Bottom of the lowest band, from local energies, in a simple cubic lattice with space group Pm3̄m

A particle in the infinite continuum has H = −∇² + V, where

V = 5 C₁
C₁ = cos 2x cos y + cos 2x cos z + cyclic

Lengths are in units of a/2π and energies of (2πħ/a)²/2m, for a cube of side a. Reciprocal vectors G = (h, j, l) have integer entries, and |G|² = h² + j² + l². Bound the least energy E₀, which is measured from V's mean. “+ cyclic” adds the two images, under x → y → z → x, of all the terms before it in its sum.

Bounds are rounded outwards (lower ones down, upper ones up). Percentages come from the printed numbers.

Term by term, V ≥ v = −(5×6) = −30. To improve on E₀ ≥ −30, write H = (∇ + ∇S)†·(∇ + ∇S) + ε, with S real and periodic. Here ε = V + ∇²S − |∇S|² is the local energy of exp(−S). The first term is nonnegative and annihilates exp(−S), so min ε ≤ E₀ ≤ max ε (Barta).

Build S from C₁. Each symmetrized wave C below has −∇²C = tC, so its coefficient in ∇Cᵢ·∇Cⱼ is that in CᵢCⱼ times (tᵢ + tⱼ − t)/2.

wave | t | size at most
C₁ | 5 | 6
C₂ = cos(x + y) + cos(x − y) + cyclic | 2 | 6
C₃ = cos 2x + cos 2y + cos 2z | 4 | 3
C₄ = cos 2x cos y cos z + cyclic | 6 | 3
C₅ = cos(2x + 2y) + cos(2x − 2y) + cyclic | 8 | 6
C₆ = cos 3x cos y + cos 3x cos z + cyclic | 10 | 6
C₇ = cos 2x cos 2y cos 2z | 12 | 1
C₈ = cos 3x cos 2y cos z + cos 3x cos y cos 2z + cyclic | 14 | 6
C₉ = cos 4x + cos 4y + cos 4z | 16 | 3
C₁₀ = cos 4x cos y cos z + cyclic | 18 | 3
C₁₁ = cos(3x + 3y) + cos(3x − 3y) + cyclic | 18 | 6
C₁₂ = cos 4x cos 2y + cos 4x cos 2z + cyclic | 20 | 6

C₁² = 3/2 + (3/4) C₂ + (1/2) C₃ + 2 C₄ + (1/2) C₅ + (1/2) C₆ + 3 C₇ + C₈ + (1/2) C₉ + C₁₀ + (1/4) C₁₁ + (1/4) C₁₂, so |∇C₁|² = 15/2 + 3 C₂ + (3/2) C₃ + 4 C₄ + (1/2) C₅ − 3 C₇ − 2 C₈ − (3/2) C₉ − 4 C₁₀ − C₁₁ − (5/4) C₁₂

For S = s₁C₁, ε has mean −7.5 s₁², and its terms include C₁ times 5 − 5 s₁.

The coefficient 1 would make ∇²S cancel V. Tuned for a term-by-term estimate, S = 0.17 C₁ gives
ε = −0.21675 + 4.15 C₁ − 0.0867 C₂ − 0.04335 C₃ − 0.1156 C₄ − 0.01445 C₅ + 0.0867 C₇ + 0.0578 C₈ + 0.04335 C₉ + 0.1156 C₁₀ + 0.0289 C₁₁ + 0.036125 C₁₂.
The waves add up to at most 27.29 in size, so E₀ ≥ −27.6.

Tuned for the true minimum, S = 0.47 C₁ gives
ε = −1.65675 + 2.65 C₁ − 0.6627 C₂ − 0.33135 C₃ − 0.8836 C₄ − 0.11045 C₅ + 0.6627 C₇ + 0.4418 C₈ + 0.33135 C₉ + 0.8836 C₁₀ + 0.2209 C₁₁ + 0.276125 C₁₂.
Subdivision proves −17.2 ≤ ε ≤ 16 everywhere.

Since min ε is concave in S, it can be maximized numerically, and then proved by subdivision. The listed waves join S in order of their terms' sizes in the last ε above. The shortfall is measured from the upper end of −16.000 ≤ E₀ ≤ −15.999, which Ritz's method and a Schur complement give in 848 fully symmetric functions (the ground state is positive, so it has that symmetry).

waves in S | rounded coefficient of C₁ | E₀ ≥ | relative shortfall | time
C₁ | 0.47 | −17.2 | 7.5% | 0.3 s
+ C₂, C₄ | 0.18 | −16.33 | 2.1% | 1.0 s
+ C₈, C₁₀, C₁₂ | 0.15 | −16.11 | 0.69% | 0.6 s

The dual of the first row minimizes the energy over densities subject only to the uncertainty relation ⟨−∇²⟩ ≥ (25/4) ⟨C₁⟩²/⟨15/2 + 3 C₂ + (3/2) C₃ + 4 C₄ + (1/2) C₅ − 3 C₇ − 2 C₈ − (3/2) C₉ − 4 C₁₀ − C₁₁ − (5/4) C₁₂⟩. These means are uncertified:

mean of | relaxed density | ground state
C₁ | −4.5 | −4.5
−∇² | 5.3 | 6.5

Second-order perturbation theory gives −5²×(3/2)/5 ≈ −7.500, which is provably too high, by about 53% of |E₀|.